Model of an ion on its second red and first blue sidebands: bounds on ⟨σz⟩

A doublet (σz = ±1, σ₊ = σ₋† = |↑⟩⟨↓|) couples to an untruncated oscillator a. In units of a's quantum,
H = a†a + 2.5σz + 0.3(a²σ₊ + a†²σ₋) + 0.8(a†σ₊ + aσ₋).
Enclose ⟨σz⟩ in the lowest of the states that H connects to |0,↑⟩ (no quanta).

Bounds are rounded outwards (lower ones down, upper ones up), and pivots are rounded down. Widths come from the printed numbers.

aσ₋ annihilates |0,↑⟩, and a†²σ₋ and a†σ₊ alternately generate |0,↑⟩, |2,↓⟩, |3,↑⟩, |5,↓⟩, |6,↑⟩, …. In this chain d(n) = ⟨n|H|n⟩ and β(n) = ⟨n−1|H|n⟩², counting sites from 0.
|3j,↑⟩: d(2j) = 3j + 2.5, β(2j) = 0.64(3j).
|3j+2,↓⟩: d(2j+1) = (3j+2) − 2.5 = 3j − 0.5, β(2j+1) = 0.09(3j+2)(3j+1).
Thus d = 2.5, −0.5, 5.5, 2.5, 8.5, 5.5, 11.5, 8.5, … and β = 0, 0.18, 1.92, 1.8, 3.84, 5.04, 5.76, 9.9, ….

The lowest state is a trial state for H + εσz, whose lowest level therefore obeys E(ε) ≤ E(0) + ε⟨σz⟩. So E(0) is needed from above, and E(±ε) from below. The state ψ = (25, −200, 48, −22, 5, −2) has Σψ² = 43442 and Σdψ² = 1562.5 − 20000 + 12672 + 1210 + 212.5 + 22 = −4321, and the links subtract 2(5000√0.18 + 9600√1.92 + 1056√1.8 + 110√3.84 + 10√5.04) ≥ 34156.4, so ⟨H⟩ ≤ (−4321 − 34156.4)/43442 ≤ −0.8857. Its own value of σz, (625 − 40000 + 2304 − 484 + 25 − 4)/43442 ≈ −0.864, is no bound.

For ε = 0.05, d(2j) = 3j + 2.55 and d(2j+1) = 3j − 0.55. For any weight q > 0, a link can lower the energy by at most qψ(n)² + (β/q)ψ(n−1)², by a completed square. So H ≥ diag R, with R(n) = d(n) − q(n) − β(n+1)/q(n+1) and q(0) = 0. The weights q(2j) = 0.8(3j) and q(2j+1) = 0.5(3j+2) give
R(2j) = 3j + 2.55 − 0.8(3j) − 0.18(3j+1) = 0.06j + 2.37,
R(2j+1) = 3j − 0.55 − 0.5(3j+2) − 0.8 = 1.5j − 2.35.
Beyond site 5, R(n) ≥ R(7) = 2.15 ≥ x = −0.9292, so there the pivots of H − x, eliminated inwards by p(n) = d(n) − x − β(n+1)/p(n+1), are at least q(n). From q(6) = 7.2, rounding down:
p(5): 6.3792 − 5.76/7.2 → 5.5792
p(4): 9.4792 − 5.04/5.5792 → 8.5758
p(3): 3.3792 − 3.84/8.5758 → 2.9314
p(2): 6.4792 − 1.8/2.9314 → 5.8651
p(1): 0.3792 − 1.92/5.8651 → 0.0518
p(0): 3.4792 − 0.18/0.0518 → 0.0042
All are positive, so E(0.05) ≥ −0.9292.

For ε = −0.05, d(2j) = 3j + 2.45 and d(2j+1) = 3j − 0.45. The same q gives R(2j) = 0.06j + 2.27 and R(2j+1) = 1.5j − 2.25. Beyond site 5, R(n) ≥ R(7) = 2.25 ≥ x = −0.8428, and from q(6) = 7.2:
p(5): 6.3928 − 5.76/7.2 → 5.5928
p(4): 9.2928 − 5.04/5.5928 → 8.3916
p(3): 3.3928 − 3.84/8.3916 → 2.9351
p(2): 6.2928 − 1.8/2.9351 → 5.6795
p(1): 0.3928 − 1.92/5.6795 → 0.0547
p(0): 3.2928 − 0.18/0.0547 → 0.0021
So E(−0.05) ≥ −0.8428.

Hence ⟨σz⟩ ≥ (−0.9292 + 0.8857)/0.05 = −0.87 and ⟨σz⟩ ≤ (−0.8857 + 0.8428)/0.05 = −0.858. With more digits in the energies:
last site kept | ε | lower | upper | width/range of σz
2 | ±0.1 | −1.23 | −0.49 | 0.37
2 | ±0.01 | −4.45 | 2.73 | 3.6
2 | ±0.001 | −36.8 | 35.1 | 36
5 | ±0.1 | −0.869 | −0.858 | 0.0055
5 | ±0.01 | −0.871 | −0.856 | 0.0075
5 | ±0.001 | −0.93 | −0.79 | 0.070
10 | ±0.1 | −0.8684 | −0.8589 | 0.0048
10 | ±0.01 | −0.86428 | −0.86333 | 4.8e-4
10 | ±0.001 | −0.863852 | −0.863757 | 4.8e-5

The curvature −E″(0) ≈ 0.093 adds about 0.093|ε| to the width at small ε, while errors in the energies are divided by |ε|. From the row with last site 10 and ε = ±0.001, −0.863852 ≤ ⟨σz⟩ ≤ −0.863757.